An exciton in a polarizable monolayer in a magnetic field

The Rytova–Keldysh attraction with screening length r₀ = 10 is v = ∫₀^∞ e^(−t) dt/√(r² + 100t²). In excitonic units the relative motion in the continuum plane has H = −½∇² + V, with V = −v + 0.125r² for equal masses and zero pseudomomentum in a field B = 1. Enclose E, the second level with angular momentum m = 0.

Bounds are rounded outwards (lower ones down, upper ones up), and coefficients so as to lower each tangent and raise the parabola. Gaps and percentages come from the printed numbers.

Near 0, v ≈ 0.1 ln(11.23/r) + 0.01r, and far out v ≈ 1/r − 100/r³. Since V ≥ −1/r, the Coulomb level with one node, n = 3/2, gives E ≥ −1²/(2·1.5²) = −2/9. V is convex in 1/r, so it lies above its tangent at r = 1.6, 0.8383 − 1.164/r. Hence E ≥ 0.8383 − 1.164²/(2·1.5²) ≥ 0.5372. V is concave in r², so it lies below the parabola −0.212 + 0.1316r² that touches at r = 2.5. Its frequency is ω = √0.2632, so E ≤ −0.212 + 3ω ≤ 1.3271.

Some values, each from the unrounded v:
r | r·v | V | tangent | parabola
0.07 | 0.0356 | −0.508 | −15.8 | −0.211
0.2 | 0.0809 | −0.400 | −4.98 | −0.207
0.5 | 0.158 | −0.285 | −1.49 | −0.179
1 | 0.251 | −0.126 | −0.326 | −0.0804
2 | 0.379 | 0.310 | 0.256 | 0.314
3 | 0.470 | 0.968 | 0.450 | 0.972
5 | 0.592 | 3.01 | 0.606 | 3.08
10 | 0.755 | 12.4 | 0.722 | 12.9

Temple's E ≥ ⟨H⟩ − variance/(ρ − ⟨H⟩) needs a floor ρ under all but two levels of m = 0. The tangent at r = 2.2, with n = 5/2, gives 1.716 − 2.846²/(2·2.5²) ≥ 1.068, which is below E. Counting nodes in a staircase below V gives ρ = 2.28.

Lehmann's and Ritz's bounds from (1 + αr)exp(−αr), with a geometric sequence of α chosen afresh in each row. The moments (uncertified) are Ritz's, and the variance is that of the mixture with the highest Temple bound. Gaps are relative to the last ⟨v⟩.
functions | first α | ratio | ⟨r⟩ | ⟨v⟩ | variance | lower | upper | gap/⟨v⟩ | seconds, given the α
2 | 1.2 | 1.2 | 2.15 | 0.219 | 0.55 | 0.79 | 1.47 | 3.3 | 0.06
3 | 1.4 | 1.2 | 2.33 | 0.202 | 0.15 | 1.19 | 1.37 | 0.88 | 0.04
4 | 1 | 1.2 | 2.28 | 0.203 | 0.11 | 1.22 | 1.34 | 0.59 | 0.05
6 | 2 | 1.2 | 2.18 | 0.205 | 0.016 | 1.286 | 1.299 | 0.063 | 0.07
9 | 0.9 | 1.2 | 2.17 | 0.205 | 0.0031 | 1.2943 | 1.2957 | 0.0068 | 0.09
13 | 0.7 | 1.2 | 2.17 | 0.205 | 1.4e-4 | 1.295327 | 1.295419 | 4.5e-4 | 0.1
18 | 0.5 | 1.2 | 2.17 | 0.205 | 7.6e-6 | 1.2954045 | 1.2954119 | 3.6e-5 | 0.2

So 1.2954045 ≤ E ≤ 1.2954119. Half of the variance comes from r < 0.82 with two functions, and from r < 4.1 with 18. Relative to ⟨v⟩, the earlier lower bounds fall short of the best upper one by 740% (Coulomb) and 370% (tangent).

Varying r₀:
r₀ | tangent | parabola | lower | upper
3.5 | 0.4019 | 1.2231 | 1.14379 | 1.14385
7 | 0.4958 | 1.2929 | 1.24924 | 1.24932
10 | 0.5372 | 1.3271 | 1.29540 | 1.29542
14 | 0.583 | 1.3567 | 1.33312 | 1.33323
28 | 0.643 | 1.4064 | 1.39405 | 1.39418